A triangle in the magnetic field B = 2.5

The vertices are (0, 0), (7, 1) and (6, 3). Bound the lowest eigenvalue λ₁ of the continuum (−i∇ − A)², with curl A = B and hard walls.

Bounds, including that on |A|, are rounded outwards (lower ones down, upper ones up). Percentages come from the printed bounds.

The flux is 2.5×7.5/2π = 2.98 quanta. Take A = B(0.2x − 0.8y + 0.3, 0.2x − 0.2y − 0.9).

corner | A/B | squared
(0, 0) | (0.3, −0.9) | 0.9
(7, 1) | (0.9, 0.3) | 0.9
(6, 3) | (−0.9, −0.3) | 0.9

So |A| ≤ 0.949B, and by the triangle inequality no √λₙ moves faster than 0.949 per unit of B. If the bound so carried for level n exceeds Ritz value n − 1, Lehmann–Goerisch restores tight lower bounds below n. Each step thus spends at least one level. At B = 0, where Lehmann–Goerisch starts the chain from Liu's bound on a higher level, 4.3689 ≤ λ₁ ≤ 4.3690. Each row carries one bound to the next field, checks it against the Ritz value below it, and encloses λ₁ there.

at the old B | new B | carried bound | Ritz | λ₁
λ₁₈ ≥ 42.96 | 0.08 | (√42.96 − 0.07592)² ≥ 41.97 | λ₁₇ ≤ 41.37 | 4.369 to 4.370
λ₁₇ ≥ 41.06 | 0.34 | (√41.06 − 0.24674)² ≥ 37.95 | λ₁₆ ≤ 37.73 | 4.377 to 4.378
λ₁₆ ≥ 37.42 | 0.42 | (√37.42 − 0.07592)² ≥ 36.49 | λ₁₅ ≤ 36.08 | 4.381 to 4.382
λ₁₅ ≥ 35.82 | 0.5 | (√35.82 − 0.07592)² ≥ 34.91 | λ₁₄ ≤ 34.55 | 4.387 to 4.388
λ₁₄ ≥ 34.34 | 0.7 | (√34.34 − 0.1898)² ≥ 32.15 | λ₁₃ ≤ 31.97 | 4.404 to 4.405
λ₁₃ ≥ 31.85 | 0.88 | (√31.85 − 0.17082)² ≥ 29.95 | λ₁₂ ≤ 29.73 | 4.424 to 4.425
λ₁₂ ≥ 29.57 | 1.08 | (√29.57 − 0.1898)² ≥ 27.54 | λ₁₁ ≤ 27.33 | 4.452 to 4.453
λ₁₁ ≥ 27.19 | 1.12 | (√27.19 − 0.03796)² ≥ 26.79 | λ₁₀ ≤ 26.52 | 4.459 to 4.460
λ₁₀ ≥ 26.48 | 1.36 | (√26.48 − 0.22776)² ≥ 24.18 | λ₉ ≤ 24.01 | 4.501 to 4.502
λ₉ ≥ 23.94 | 1.6 | (√23.94 − 0.22776)² ≥ 21.76 | λ₈ ≤ 21.57 | 4.552 to 4.553
λ₈ ≥ 21.53 | 1.84 | (√21.53 − 0.22776)² ≥ 19.46 | λ₇ ≤ 19.26 | 4.611 to 4.612
λ₇ ≥ 19.23 | 2.1 | (√19.23 − 0.24674)² ≥ 17.12 | λ₆ ≤ 16.91 | 4.684 to 4.685
λ₆ ≥ 16.89 | 2.34 | (√16.89 − 0.22776)² ≥ 15.06 | λ₅ ≤ 14.91 | 4.759 to 4.760
λ₅ ≥ 14.89 | 2.5 | (√14.89 − 0.15184)² ≥ 13.74 | λ₄ ≤ 12.80 | 4.81353 to 4.81354

After 14 steps with 726 quintic functions (4.1 s), 4.81353 ≤ λ₁ ≤ 4.81354, a width of 0.0022% of the magnetic shift, which is about 4.81354 − 4.3689 = 0.44464. Also 7.204 ≤ λ₂ ≤ 7.205 and 9.912 ≤ λ₃ ≤ 9.913. The Landau bound λ₁ ≥ B reaches 52% of λ₁, and the diamagnetic bound, which is the field-free 4.3689, reaches 91%. Uncertified, the field-free state has the position covariance C ≈ [0.316, 0.061; 0.061, 0.118], so its shift B² det C/tr C ≈ 0.483 in the best linear gauge is 1.09 times the true one.